Choosing N-representability conditions beyond P, Q and G: 10 electrons in 8 orbitals of maleic anhydride with its C5–O6 bond stretched to 1.95 Å

Maleic anhydride (C₄H₂O₃, SMILES O=C1C=CC(=O)O1, with its heavy atoms numbered from the left), with its C5–O6 bond stretched from 1.19 to 1.95 Å. It lies in the xy plane. Bond lengths in Å: C4–C5 1.49. We keep 10 electrons in 8 localized RHF/6-31G orbitals, and freeze the other 40. Filled in the mean field: 1 = σ(C5–O6), 2 = σ(C4–C5), 3 = s(O6), 4 = pz(O6), 5 = p(O6). Empty: 6 = pz(C5), 7 = σ*(C4–C5), 8 = σ*(C5–O6).

H = Σ h_pq E_pq + ½ Σ (pq|rs)(E_pq E_rs − δ_qr E_ps), where E_pq = a_p†a_q + b_p†b_q, and a and b annihilate up and down electrons. Our bounds are for this finite model, defined by these rounded integrals, with h_pq = h_qp, (pq|rs) = (qp|rs) = (rs|pq) and all others zero. Repulsion integrals under 12 were replaced by their mean field. All energies are in millihartree.
h11 = −4311, h22 = −3672, h33 = −5793, h44 = −5085, h55 = −5119, h66 = −3277, h77 = −2665, h88 = −4980, h12 = −59, h13 = −227, h15 = −1, h17 = 47, h18 = 551, h23 = 19, h25 = −10, h27 = 355, h28 = −198, h37 = 63, h38 = 176, h46 = 286, h57 = −115, h78 = 13
(11|11) = 619, (11|22) = 403, (11|33) = 392, (11|44) = 387, (11|55) = 386, (11|66) = 492, (11|77) = 414, (11|88) = 475, (22|22) = 709, (22|33) = 212, (22|44) = 217, (22|55) = 215, (22|66) = 476, (22|77) = 642, (22|88) = 276, (33|33) = 798, (33|44) = 744, (33|55) = 754, (33|66) = 256, (33|77) = 213, (33|88) = 700, (44|44) = 752, (44|55) = 687, (44|66) = 263, (44|77) = 218, (44|88) = 646, (55|55) = 772, (55|66) = 256, (55|77) = 216, (55|88) = 653, (66|66) = 555, (66|77) = 474, (66|88) = 332, (77|77) = 630, (77|88) = 280, (88|88) = 701
(12|12) = 16, (13|13) = 25, (16|16) = 60, (17|17) = 25, (18|18) = 123, (26|26) = 30, (27|27) = 154, (34|34) = 149, (35|35) = 152, (38|38) = 129, (45|45) = 37, (46|46) = 19, (48|48) = 33, (58|58) = 34, (67|67) = 30, (68|68) = 15
(11|13) = 17, (11|17) = 16, (11|18) = 88, (11|27) = −100, (11|38) = −64, (11|46) = 15, (11|78) = 14, (22|12) = 24, (22|17) = −38, (22|18) = 89, (22|28) = −32, (22|38) = −32, (22|46) = 32, (33|12) = −16, (33|18) = −165, (33|27) = −28, (33|28) = 43, (33|37) = −14, (33|38) = 16, (33|46) = −83, (33|57) = 24, (44|12) = −14, (44|13) = 15, (44|18) = −141, (44|27) = −29, (44|28) = 39, (44|37) = −12, (44|46) = −82, (44|57) = 21, (55|12) = −14, (55|13) = 15, (55|18) = −145, (55|27) = −28, (55|28) = 39, (55|37) = −13, (55|46) = −72, (55|57) = 25, (66|12) = 19, (66|18) = 111, (66|27) = −106, (66|38) = −40, (66|46) = 37, (77|12) = 16, (77|17) = −27, (77|18) = 95, (77|28) = −29, (77|38) = −33, (77|46) = 32, (88|12) = −13, (88|13) = 18, (88|17) = 14, (88|18) = −114, (88|27) = −52, (88|28) = 37, (88|38) = −30, (88|46) = −55, (88|57) = 17
(12|17) = −16, (12|18) = 12, (12|27) = −12, (13|38) = −53, (14|16) = 13, (14|48) = −15, (15|58) = −15, (16|26) = 25, (16|67) = −22, (16|68) = 28, (17|78) = 13, (18|27) = −35, (18|28) = −18, (18|46) = 39, (26|67) = −28, (27|78) = −16, (34|36) = −25

How cheaply can we bound the energy E of the lowest singlet to within 2? The variational 2-RDM (two-electron reduced density matrix) lower bound, or bootstrap, is a semidefinite program. Its unknowns are the one- and two-body moments (expectation values), and it minimizes ⟨H⟩ under conditions that the true state meets. The moments that it finds, the minimizer, need not be those of any state. They can be taken real, and averaged over spin rotations and the changes of orbitals' signs that leave H unchanged. We start with the sum rules ⟨N⟩ = 10, ⟨E_pq N⟩ = 10⟨E_pq⟩ and ⟨S²⟩ = 0, and with ⟨O†O⟩ ≥ 0 for every O that removes two electrons (the P condition), adds two (Q) or moves one (G). At each step we try further conditions, going on to larger ones, up to a limit, if none gains much. We shortlist them by their results, and from that list keep the cheapest that meets the target, or else the cheapest that gains at least half as much as the best.

For orbital 1, say, α1 = a1†a1, β1 = b1†b1, α1′ = 1 − α1, n1 = E11, m1 = 2 − n1, S1 is its spin, and z1, s1 and d1 project on zero, single and double occupation. A configuration lists the number of electrons in each orbital. The upper bound comes from a truncated configuration-interaction (CI) trial state, here multireference CISD (up to two electrons moved from 22222000, 22212100 or 12212101), at −27564.53. Its main configurations, with their weights rounded down, are 22222000 59.9%, 22212100 17.3%, 12212101 16.4%, 12222001 1.9%, 02222002 0.79%, 21212101 0.71%. We build several such states with the help of full CI, which is affordable here, and pick one with a small error. Full CI also guides the search, by showing how much is left to gain. Numbers are computed in floating point unless they are called proved. Proved bounds are rounded outwards. Unproved energies and gains can be off by 1 in their last digit, as we round them so that they add up. Working uses the printed numbers, an expectation value given without working uses the unrounded moments, and a 0 may be a small number rounded.

Step 1. P, Q and G give −27586.05, which leaves a gap of 21.52. We show a few of the moments, rounded, in units of 10⁻⁴. We mostly pick ones that differ a lot from the trial state's, or that a test below depends on.
moment | meaning | trial state | minimizer
m5 | holes in p(O6) | 48 | 229
m2m4 | holes in σ(C4–C5) times holes in pz(O6) | 125 | 310
m2n6 | holes in σ(C4–C5) times electrons in pz(C5) | 141 | 467
m2n7 | holes in σ(C4–C5) times electrons in σ*(C4–C5) | 232 | 430
S1·S7 | spin correlation of σ(C5–O6) and σ*(C4–C5) | 1 | 33
S5·S6 | spin correlation of p(O6) and pz(C5) | 0 | −102
E81² | a pair from σ(C5–O6) to σ*(C5–O6) | −1853 | −2728
Against the trial state, the minimizer changes the terms of H that move no electrons by +14.1. Among the others, it saves most on moving a pair from σ(C5–O6) to σ*(C5–O6) (−10.8), then a pair from σ(C4–C5) to σ*(C4–C5) (−7.5).
With K = n6 + n7 + n8 electrons excited, ⟨K(K − 1)⟩/⟨K⟩ would be 1 for double excitations alone. It is 0.74 in the trial state and 1.12 in the minimizer, whose excitations come in larger bunches.

Erdahl's T1 condition is ⟨O†O + OO†⟩ ≥ 0 for any sum O of products of three annihilators. The three-body terms cancel. T2 is like T1, but for products of a creator followed by two annihilators. The negative eigenvalues of the whole T1 matrix, over spin orbitals, add up to −3840 in those units, with most weight on products of the orbitals 267 (12%), 278 (8%), 146 (6%) and 168 (5%). Those of T2 add up to −23197, led by 8†16 (3%), 4†16 (3%), 4†18 (3%) and 8†46 (2%).

To find the numbered tests, we scan thousands of simple inequalities at the minimizer, and pick a few that it breaks, favouring short ones with a large estimated gain. For contrast, we sometimes add one that it meets.

(1) An odd number of electrons in σ(C4–C5), pz(O6) and σ*(C4–C5) leaves a net spin. With Y = m2 − m4 − n7 + 1 and T = S2 + S4 + S7, Y + 2Tz is odd, so its square is at least 1, and averaging over rotations gives 3Y² + 4T² ≥ 3.
⟨Y²⟩ = ⟨1 + 3 m2 − m4 − n7 + 2 z2 + 2 z4 + 2 d7 − 2 m2m4 − 2 m2n7 + 2 m4n7⟩ = 10000 + 3(338) − 3712 − 229 + 2(107) + 2(89) + 2(105) − 2(310) − 2(430) + 2(60) = 6315
⟨T²⟩ = ⟨¾ s2 + ¾ s4 + ¾ s7 + 2 S2·S4 + 2 S2·S7 + 2 S4·S7⟩ = ¾(123) + ¾(3535) + ¾(19) + 2(−46) + 2(−12) + 2(−22) ≈ 2598
⟨3Y² + 4T² − 3⟩ = 3(6315) + 4(2598) − 30000 = −663, which is impossible. The trial state gives 669. Mixing in 663/1332 ≈ 50% of the trial state would repair it, so alone it can close at most that much of the gap.

(2) The spin of σ(C5–O6) can couple to σ*(C4–C5) only while that holds one electron, and S1·S7 is −¾ in a singlet and ¼ in a triplet. So S1·S7 ≤ ¼ s7.
⟨¼ s7 − S1·S7⟩ = ¼(19) − 33 = −28.25, which is impossible. The trial state gives 5.5.

(3) This tests the amplitude for moving an electron from σ(C5–O6) to σ(C4–C5) with the T1 operators u = a2b6a7, v = a1b6a7 and w = a2b2a6, writing (u,v) for ⟨u†v + vu†⟩.
(u,u) = ⟨α2β6α7 + α2′β6′α7′⟩ = ⟨½ m2 − ¼ m2n6 − ¼ m2n7 + ¼ n6n7 − ⅓ S2·S6 + ⅓ S2·S7 − ⅓ S6·S7⟩ = ½(338) − ¼(467) − ¼(430) + ¼(202) − ⅓(20) + ⅓(−12) − ⅓(9) ≈ −18.4, which is already impossible
(v,v) = ⟨α1β6α7 + α1′β6′α7′⟩ = ⟨½ m1 − ¼ m1n6 − ¼ m1n7 + ¼ n6n7 − ⅓ S1·S6 + ⅓ S1·S7 − ⅓ S6·S7⟩ = ½(2372) − ¼(2279) − ¼(256) + ¼(202) − ⅓(429) + ⅓(33) − ⅓(9) ≈ 468
(w,w) = ⟨α2β2α6 + α2′β2′α6′⟩ = ⟨½ n6 + z2 − ½ m2n6⟩ = ½(3772) + 107 − ½(467) = 1759.5
(u,v) = ⟨−a2†a1 + a2†a1β6 + a2†a1α7⟩ = ⟨−½ E21 + ⅓ E21n6 + ⅙ E21n7 + ⅙ E61E26 − ⅙ E71E27⟩ = −½(457) + ⅓(311) + ⅙(−14) + ⅙(49) − ⅙(−5) ≈ −118
(u,w) = ⟨a7†b6†b2a6⟩ = ⟨⅙ E72n6 + ⅓ E62E76⟩ = ⅙(1) + ⅓(395) ≈ 132
(v,w) = 0
For O = 9u + 2v − w, (O,O) = 81(−18.4) + 4(468) + 1759.5 + 36(−118) − 18(132) − 4(0) ≈ −4483, which is impossible. The trial state gives 1293.

T2′ extends T2 by letting each of its two squares add its own single annihilators, on any of the same orbitals, to O. Braces limit O to some orbitals. Three sets in braces give the orbitals for each of O's three factors. Doublet or quartet limits O to that spin. We can ask that a few orbitals have a positive reduced density matrix, with only the electron numbers and spins that the other orbitals can complete. Its higher moments are new unknowns, shared with any other condition on those orbitals.
A condition's cost is its number of Lagrange multipliers: one for an equation or inequality, and r(r + 1)/2 for each spin block with r rows, which makes 6304 for P, Q and G. Its least eigenvalue is that of its matrix at the current minimizer, in the moments' units, with a row for each distinct product of operators. Its gain is the rise in the bound when we add it and solve again. A density matrix has a row for each allowed state. Higher moments are chosen to make the least eigenvalue as large as possible, even where kept conditions share them.
To search for good orbitals for a type of condition, we estimate the gains of many choices, solve with up to three of the most promising, and list the best. Other candidates may just take the orbitals of a numbered test. In all we solve with 16 conditions, and list 11.
condition | cost | least eigenvalue | gain
(1) alone | 1 | – | 0.20
density matrix of {1,7} | 15 | −14 | 0.19
T1 on {6}{1,2}{2,7} | 34 | −74 | 2.01
(2) for every choice of orbitals | 56 | – | 0.23
(1) for every choice of orbitals | 168 | – | 0.20
quartet T2 on {1,4,6,8} | 300 | −173 | 1.88
T1 on {1,2,6,7,8} | 875 | −87 | 4.67
density matrix of {1,2,6,7} | 902 | −2.4 | 5.49
T1 on {7,8}{1,2,6,7}{2,4,6,8} | 1126 | −82 | 4.40
T2′ on {1,2,4,6}†{1,6,8}{1,6,8} | 1159 | −191 | 3.54
T2 on {1,2,8}†{1,4,6}{1,4,6,8} | 1206 | −178 | 2.03
We keep T1 on {1,2,6,7,8}, and the gap falls to 16.85.

Step 2. The unit is now 10⁻³.
moment | meaning | trial state | minimizer
n8 | electrons in σ*(C5–O6) | 238 | 284
m1n8 | holes in σ(C5–O6) times electrons in σ*(C5–O6) | 236 | 307
m4n6 | holes in pz(O6) times electrons in pz(C5) | 370 | 404
n6n8 | electrons in pz(C5) times electrons in σ*(C5–O6) | 188 | 245
E81 | an electron from σ(C5–O6) to σ*(C5–O6) | −332 | −338
⟨K(K − 1)⟩/⟨K⟩ is 1.01, against 0.74 in the trial state.

The negative eigenvalues of T1 add up to −272, led by 116 (6%), 488 (6%), 188 (6%) and 168 (5%). Those of T2 add up to −1699, led by 8†16 (4%), 8†46 (4%), 4†18 (3%) and 1†48 (3%).

(4) This tests the amplitude for moving a pair from pz(O6) to σ*(C5–O6) with the T2 operators u = b8†a4a6, v = b8†a1a8 and w = b4†a6a8.
(u,u) = ⟨α4α6β8′ + α4′α6′β8⟩ = ⟨½ n6 − ¼ m4n6 + ¼ m4n8 − ¼ n6n8 + ⅓ S4·S6 + ⅓ S4·S8 + ⅓ S6·S8⟩ = 0
(v,v) = ⟨α1α8β8′ + α1′α8′β8⟩ = ⟨½ n8 − d8 + ⅔ S1·S8⟩ = 17
(w,w) = ⟨β4′α6α8 + β4α6′α8′⟩ = ⟨1 − ½ m4 − ½ n6 − ½ n8 + ¼ m4n6 + ¼ m4n8 + ¼ n6n8 + ⅓ S4·S6 + ⅓ S4·S8 + ⅓ S6·S8⟩ = 602
(u,v) = ⟨a1†a8†a6a4⟩ = ⟨⅙ E14E86 − ⅙ E84E16⟩ = 0
(u,w) = ⟨a8†b8†b4a4⟩ = ⟨½ E84²⟩ = −54
(v,w) = ⟨−a6†b8†b4a1⟩ = ⟨−⅓ E61E84 − ⅙ E81E64⟩ = 59
For O = 9u − 3v + w, (O,O) = 81(0) + 9(17) + 602 − 54(0) + 18(−54) − 6(59) = −571, which is impossible. The trial state gives 459.

We solve with 11 conditions, and list 7.
condition | cost | least eigenvalue | gain
T2 on {4,6,8} | 423 | −16 | 0.40
T1 on {1,2,4,6,8} | 875 | −18 | 2.77
density matrix of {1,4,6,8} | 902 | −0.61 | 4.26
density matrix of {1,2,6,7} | 902 | −0.08 | 1.75
T2 on {1,4,6,8}†{4,6}{1,4,6,8} | 1386 | −18 | 1.92
T1 on {1,6,8}{2,4,6}{1,2,3,6,8} | 1446 | −19 | 2.61
T2′ on {1,4,6}†{1,4,8}{1,6,8} | 1446 | −20 | 2.48
We keep T1 on {1,2,4,6,8}, and the gap falls to 14.08.

Step 3. The unit is now 10⁻⁴.
moment | meaning | trial state | minimizer
m5 | holes in p(O6) | 48 | 294
n8 | electrons in σ*(C5–O6) | 2376 | 2849
S5·S6 | spin correlation of p(O6) and pz(C5) | 0 | −93
E81 | an electron from σ(C5–O6) to σ*(C5–O6) | −3317 | −3464
E81² | a pair from σ(C5–O6) to σ*(C5–O6) | −1853 | −2329
⟨K(K − 1)⟩/⟨K⟩ is 0.96, against 0.74 in the trial state.

The negative eigenvalues of T1 add up to −1331, led by 267 (10%), 188 (9%), 127 (7%) and 247 (6%). Those of T2 add up to −9968, led by 4†18 (3%), 1†18 (2%), 5†18 (2%) and 8†16 (2%).

(5) An orbital that is empty or doubly occupied acts as a spin ½ (Anderson's pseudospin), which adding a pair flips. W = ¼[(n3 − 1)(n4 − 1) + (E34² + E43²)] is a product of the pseudospins of s(O6) and pz(O6). It is ¼ or −¾ if neither is singly occupied, and otherwise 0. So W ≤ ¼(1 − s4).
⟨¼(1 − s4) − W⟩ = ⟨¼ m3 + ½ z4 − ¼ m3m4 − ½ E43²⟩ = ¼(117) + ½(56) − ¼(74) − ½(55) = 11.25, so it holds. The trial state gives 18.8.

We solve with 25 conditions, and list 12. From a long list like this one we also drop some at random, but never the best of all.
condition | cost | least eigenvalue | gain
(5) alone | 1 | – | 0.00
T2 on {1,2,7} | 423 | −9.7 | 0.11
T1 on {1,2,5,7,8} | 875 | −35 | 0.34
density matrix of {1,2,6,8} | 902 | −2.0 | 2.12
density matrix of {1,4,6,8} | 902 | −2.3 | 2.07
T1 on {2,7}{1,6,7}{2,3,4,5,6} | 1366 | −22 | 0.66
T2 on {1,2,4,6}†{1,2}{6,7,8} | 1476 | −32 | 0.47
T1 on {1,2,3,4,6,8} | 2695 | −28 | 0.76
T1 on {6,7,8}{1,2,6,7,8}{1,2,4,5,7,8} | 3646 | −36 | 1.24
T1 on {1,2,3,5,6,7,8} | 6958 | −70 | 1.50
all of T1 | 15792 | −81 | 3.72
T2′ on {1,2,3,4,6,8}†{1,6,8}{1,2,4,6,7,8} | 18204 | −134 | 4.67
We keep all of T1, and the gap falls to 10.36.

Step 4.
moment | meaning | trial state | minimizer
d8 | σ*(C5–O6) doubly occupied | 194 | 337
m5 | holes in p(O6) | 48 | 173
n8 | electrons in σ*(C5–O6) | 2376 | 2725
E81 | an electron from σ(C5–O6) to σ*(C5–O6) | −3317 | −3356
E81² | a pair from σ(C5–O6) to σ*(C5–O6) | −1853 | −2314
Against the trial state, the minimizer changes the terms of H that move no electrons by +17.8. Among the others, it saves most on moving an electron from σ(C5–O6) to σ*(C5–O6) (−9.2), then a pair from σ(C5–O6) to σ*(C5–O6) (−5.7).
⟨K(K − 1)⟩/⟨K⟩ is 0.87, against 0.74 in the trial state.

The negative eigenvalues of T2 add up to −2687, led by 1†18 (4%), 4†18 (4%), 8†18 (3%) and 3†36 (2%).

We solve with 4 conditions, and list 3.
condition | cost | least eigenvalue | gain
quartet T2 on {1,2,3,4,6,8} | 4095 | −26 | 0.58
T2′ on {1,2,3,4,6,8}†{1,6,8}{1,2,4,6,7,8} | 18204 | −94 | 2.69
T2′ on {1,2,3,4,6,8}†{1,3,6,8}{1,2,3,4,8} | 23271 | −91 | 2.26
We keep T2′ on {1,2,3,4,6,8}†{1,6,8}{1,2,4,6,7,8}, and the gap falls to 7.67.

Step 5.
moment | meaning | trial state | minimizer
m1 | holes in σ(C5–O6) | 2151 | 2416
m5 | holes in p(O6) | 48 | 142
n8 | electrons in σ*(C5–O6) | 2376 | 2725
E81 | an electron from σ(C5–O6) to σ*(C5–O6) | −3317 | −3417
E81² | a pair from σ(C5–O6) to σ*(C5–O6) | −1853 | −2091

The whole T1 matrix has hardly any negative part. The negative eigenvalues of T2 add up to −1290, led by 7†27 (4%), 8†27 (4%), 3†36 (3%) and 1†27 (2%).

We solve with 8 conditions, and list 6.
condition | cost | least eigenvalue | gain
density matrix of {1,2,7,8} | 902 | −0.46 | 0.40
T2 on {1,2,5,7,8}†{2,5,7}{1,2,7,8} | 6085 | −23 | 0.16
T1 on {1,2,3,4,5,6,7} | 6958 | 0.22 | 0.00
quartet T2 on {1,2,3,4,6,7,8} | 10878 | −10 | 0.24
T2′ on {1,2,3,4,6,8}†{1,3,6,8}{1,2,3,4,8} | 23271 | −8.6 | 0.17
T2 on {1,2,4,6,7,8}†{1,2,4,5,7,8}{1,2,4,6,7,8} | 47904 | −20 | 0.48
The last addition has cut the gain of T2′ on {1,2,3,4,6,8}†{1,3,6,8}{1,2,3,4,8} from 2.26 to 0.17. We keep the density matrix of {1,2,7,8}, and the gap falls to 7.27.

Step 6.
moment | meaning | trial state | minimizer
d8 | σ*(C5–O6) doubly occupied | 194 | 305
m1 | holes in σ(C5–O6) | 2151 | 2421
n8 | electrons in σ*(C5–O6) | 2376 | 2720
E81 | an electron from σ(C5–O6) to σ*(C5–O6) | −3317 | −3447
E81² | a pair from σ(C5–O6) to σ*(C5–O6) | −1853 | −2095

The negative eigenvalues of T2 add up to −976, led by 3†36 (4%), 6†27 (4%), 2†26 (3%) and 7†27 (3%).

condition | cost | least eigenvalue | gain
quartet T2 | 25200 | −13 | 0.27
T2 on {1,2,3,4,5,6,8}†{1,2,6,8}{1,2,3,4,5,6,8} | 47341 | −11 | 0.27
T2 on {1,2,4,6,7,8}†{1,2,4,5,7,8}{1,2,4,6,7,8} | 47904 | −11 | 0.23
T2′ on {1,2,3,4,6,8}†{1,2,3,6,7,8}{1,2,4,6,7,8} | 51957 | −41 | 1.25
We keep T2′ on {1,2,3,4,6,8}†{1,2,3,6,7,8}{1,2,4,6,7,8}, and the gap falls to 6.02.

Step 7.
moment | meaning | trial state | minimizer
m1 | holes in σ(C5–O6) | 2151 | 2387
m5 | holes in p(O6) | 48 | 132
n8 | electrons in σ*(C5–O6) | 2376 | 2705
E81 | an electron from σ(C5–O6) to σ*(C5–O6) | −3317 | −3440
E81² | a pair from σ(C5–O6) to σ*(C5–O6) | −1853 | −2077
Against the trial state, the minimizer changes the terms of H that move no electrons by +18.6. Among the others, it saves most on moving an electron from σ(C5–O6) to σ*(C5–O6) (−11.4).

The negative eigenvalues of T2 add up to −360, led by 1†18 (4%), 4†46 (4%), 4†27 (4%) and 5†58 (3%).

condition | cost | least eigenvalue | gain
T2 on {1,3,5,7,8} | 9150 | −0.33 | 0.00
T2 on {1,2,3,4,5,6,8}†{1,2,6,8}{1,2,3,4,5,6,8} | 47341 | −3.0 | 0.01
T2′ on {1,2,3,4,5,6,7,8}†{1,2,6,7,8}{1,2,4,6,7,8} | 51216 | −11 | 0.76
We keep T2′ on {1,2,3,4,5,6,7,8}†{1,2,6,7,8}{1,2,4,6,7,8}, and the gap falls to 5.26.

In one more step we solve with 3 conditions, but the one that we would keep narrows the gap by under 1%. We stop without it.

These seven additions cost 139821, and fall short of the target. Leaving out each addition in turn would lose 0.00, 0.00, 0.16, 0.00, 0.02, 0.24 and 0.76. For comparison, P, Q and G would leave 10.36 with all of T1 at a cost of 15792, or 4.17 with all of T2′ at a cost of 164856.

For the conditions that we kept, the Lagrange multipliers write H as a constant plus terms with nonnegative expectation values (a sum-of-squares certificate, too long to print). Rounding them and the trial state, checking in exact arithmetic and rounding the result outwards proves −27569.79 ≤ E ≤ −27564.52.
Evaluating the certificate in the trial state shows where the remaining gap is, rounded so as to add up: 0.18 in P, 0.38 in Q, 2.03 in G, 0.16 in all of T1, 0.08 in the density matrix of {1,2,7,8}, 0.74 in T2′ on {1,2,3,4,6,8}†{1,2,3,6,7,8}{1,2,4,6,7,8} and 1.69 in T2′ on {1,2,3,4,5,6,7,8}†{1,2,6,7,8}{1,2,4,6,7,8}. The other conditions have under 0.01 each. Full CI gives −27565.47, so 0.94 of the gap is the trial state's own error.